9 repelling beads joined by 18 springs into a circulant graph

Classical beads a to i move in three dimensions. Each of the springs ab, ad, ag, ah, bc, be, bi, cd, cg, ci, de, df, ef, eh, fg, fi, gh, hi has the energy r²/2, and each of the 36 pairs of beads adds 1/r², r being their distance. Springs can cross. Enclose the lowest energy E₀.

Bounds are rounded outwards (lower ones down, upper ones up), the best c down, and energies in other dimensions up. Unless stated otherwise, gaps come from the printed bounds.

For any w > 0, 1/r² ≥ m(w) − wr²/2 with m = √(2w), and equality at w = 2/r⁴. Giving each pair a weight w leaves Σ m(w) plus a quadratic form in the positions, with the matrix Ω = L − L(w), where L is the springs' graph Laplacian and L(w) that of the weights. So Ω ⪰ 0 proves E₀ ≥ Σ m(w).

Equal weights. The degrees are 4, 4, 4, 4, 4, 4, 4, 4, 4, and det(λ − L) = λ(λ − 3)²(λ³ − 15λ² + 72λ − 111)². Its lowest nonzero root, 3, must cover the eigenvalue 9w of L(w), so w = 0.3333 (rounded down) and E₀ ≥ 29.39.

Paths. There are 18, 18 pairs at graph distances D = 1, 2. Try w = c/D⁴. By Cauchy–Schwarz a pair's r² is at most D times the sum of r² along a shortest path, so it loads each spring there by c/D³, shared equally among such paths. The loads, divided by c, are
ab ad be cd cg eh fg fi hi: 1 + (7/3)/8 = 1.2917
ag ah bc bi ci de df ef gh: 1 + (5/3)/8 = 1.2083
Loads up to 1 keep Ω ⪰ 0, so c ≈ 0.7742. The unrounded c gives m ≈ 1.2443, 0.3111 and E₀ ≥ 27.99. Testing Ω directly allows c = 0.8888, for 29.99.

Free weights. E is convex in the Gram matrix of the beads, so its minimum in 8 dimensions is easy to find, and its unrounded distances give the best w, here rounded down.
pairs | D | r | w | m | r in 3D
ab ad be cd cg eh fg fi hi | 1 | 1.378 | 0.554 | 1.0526 | 1.09–1.77
ag ah bc bi ci de df ef gh | 1 | 1.291 | 0.72 | 1.2000 | 1.12–1.70
ac ae bd bh cf dg ei fh gi | 2 | 1.599 | 0.306 | 0.7823 | 1.17–2.03
af ai bf bg ce ch dh di eg | 2 | 1.947 | 0.139 | 0.5273 | 1.53–2.23
Ω has the diagonal 0.562, 0.562, 0.562, 0.562, 0.562, 0.562, 0.562, 0.562, 0.562, and exact elimination finds only the positive pivots 0.562, 0.208, 0.389, 0.08, 0.01, 0.006, 0.006, 0.004. So E₀ ≥ 32.05. Weights of 14 digits (<0.01 s) give 32.07, and with the best of 150 descents in 3D,
32.07 ≤ E₀ ≤ 34.03.

Relative to the upper bound, the gap is 14% with equal weights, 18% with paths, 12% with the best c and 5.8% with free weights. The relaxed optimum spans 4 dimensions (numerically), with Σx² = 2.50, 2.50, 2.46, 2.46 along its principal axes. The trial has Σx² = 3.96, 3.40, 3.06. Of the gap, from unrounded values, 6.3% is the quadratic form Ω, and the tangents lose 93.7%, led by the rows of ac (33.6%), ab (31.7%) and ag (20.0%). The best energies found in 1D (63.41) and in 2D (38.32) obey the same bound.